Barta bounds for the 1sσ level of FB¹³⁺ at R = 0.2

An electron in ℝ³ has H = −½Δ − 9/r_A − 5/r_B in atomic units, with A and B fixed 0.2 apart. With ξ = (r_A+r_B)/0.2 and η = (r_B−r_A)/0.2, 1sσ is f(ξ)g(η), where f has no node and g has no node. We enclose its energy E without any integral.

Bounds are rounded outwards (lower ones down, upper ones up). Gaps come from the printed bounds.

The atomic ψ = exp(−9r_A) has Hψ/ψ = −81/2 − 5/r_B, which has no floor. With both cusps, exp(−9r_A − 5r_B) has Hψ/ψ = −53 − 45cos θ, where AB subtends θ at the electron, so −98 ≤ E ≤ −8.

For E = −50p², 2r_Ar_B(H−E) acts on fg as the sum of
X = −(ξ²−1)∂² − 2ξ∂ + p²(ξ²−1) − 2.8ξ and Y = −(1−η²)∂² + 2η∂ + p²(1−η²) − 0.8η.
X's lowest eigenvalue α and Y's lowest β grow with p and cancel at 1sσ, so α + β ≥ 0 at some p proves E ≥ −50p². By Barta's inequality they lie within the ranges of Xf/f and Yg/g for positive trial functions.

From below, take p = 1.153, t = (ξ−1)/(ξ+1) in [0,1), and f = (ξ+1)^(0.215) e^(−1.153ξ)h(t). Then Xf/f has the term (2.306×1.215 − 2.8)ξ ≥ 0.00179, and the rest is −0.7108 − 0.0462t − [t(1−t)²h″ + (1 − 6.182t + 0.57t²)h′]/h. Put h = exp(∫v dt) with v = 0.008. That makes the rest
−0.7188 + 0.0032t − 0.0044t² − (6×10⁻⁵)t³,
whose turning and end values are −0.7188 at t = 0, −0.7182 at 0.35 and −0.7201 at 1. Adding the ξ term's 0.00179, α ≥ −0.719.
Put g = exp(∫v dη) with v = 0.481 + 0.372η − 0.093η². Then Yg/g = 1.3294 − 0.8η − 1.3294η² − (1−η²)(0.6034 + 0.1719η + 0.0489η² − 0.0692η³ + 0.0086η⁴) + 2η(0.481 + 0.372η − 0.093η²)
= 0.7260 − 0.0099η − 0.0310η² + 0.0551η³ + 0.0403η⁴ − 0.0692η⁵ + 0.0086η⁶,
whose turning and end values are 0.7680 at η = −1, 0.7199 at −0.61, 0.7267 at −0.12, 0.7207 at 0.49, 0.7227 at 0.84 and 0.7200 at 1. So β ≥ 0.719, α + β ≥ 0, and E ≥ −50(1.153)² ≥ −66.48. Here and below, coefficients are shown rounded, but each step and value uses the exact ones.

From above, take p = 1.145, and f = (ξ+1)^(0.22) e^(−1.145ξ)h(t). Then Xf/f has the term (2.29×1.22 − 2.8)ξ ≤ −0.0062, and the rest is −0.7238 − 0.0484t − [t(1−t)²h″ + (1 − 6.14t + 0.56t²)h′]/h. Put h = exp(∫v dt) with v = 0.01. That makes the rest
−0.7338 + 0.0129t − 0.0054t² − 0.0001t³,
which runs from −0.7338 at t = 0 to −0.7264 at 1. Adding the ξ term's −0.0062, α ≤ −0.732.
Put g = exp(∫v dη) with v = 0.49 + 0.36η − 0.09η². Then Yg/g = 1.3110 − 0.8η − 1.3110η² − (1−η²)(0.6001 + 0.1728η + 0.0414η² − 0.0648η³ + 0.0081η⁴) + 2η(0.49 + 0.36η − 0.09η²)
= 0.7109 + 0.0072η − 0.0323η² + 0.0576η³ + 0.0333η⁴ − 0.0648η⁵ + 0.0081η⁶,
whose turning and end values are 0.7200 at η = −1, 0.6901 at −0.71, 0.7211 at 0.91 and 0.7200 at 1. So β ≤ 0.722, α + β ≤ −0.01, and E ≤ −50(1.145)² ≤ −65.55.

At p = 1.153, α's floor −0.719 becomes −0.756 without the coefficient 0.008. At p = 1.153, β's floor 0.719 becomes −0.25 without the coefficient 0.481, −0.03 without the coefficient 0.372 and 0.58 without the coefficient −0.093. Without (ξ+1)^(0.215), Xf/f would fall like −0.494ξ and give no bound.

Tuning p and the polynomials in the two exponents, of the listed degrees in t and η, gives these bounds on E. It starts from a fit to the finite-difference results below. The slack is how far the floors lie under α and β at the true p.
degrees | lower | upper | gap/(−E) | slack under α, β | time
0, 0 | −149 | −50 | 149% | 0.04, 2 | 4 ms
0, 1 | −98.1 | −61.3 | 56% | 0.04, 0.7 | 40 ms
1, 2 | −68.3 | −64.7 | 5.4% | 0.0006, 0.07 | 80 ms
1, 3 | −66.37 | −66.17 | 0.30% | 0.0006, 0.003 | 70 ms
2, 4 | −66.36 | −66.18 | 0.27% | 1×10⁻⁵, 0.003 | 90 ms
3, 6 | −66.2777 | −66.2733 | 0.0066% | <10⁻⁶, 9×10⁻⁵ | 90 ms
4, 8 | −66.275338 | −66.275284 | 8.1×10⁻⁵% | <10⁻⁶, <10⁻⁶ | 0.1 s

Finite differences, uncertified, give E ≈ −66.2753 and α = −β ≈ −0.7211. At degree 3, the best Yg/g touches its floor at −0.60 (weight 0.25), 0.49 (weight 0.57) and 1.00 (weight 0.18), the weights being the Lagrange multipliers of the search for the highest floor. As a distribution these have ⟨η⟩ = 0.31 and ⟨η²⟩ = 0.41, against the true 0.32 and 0.40.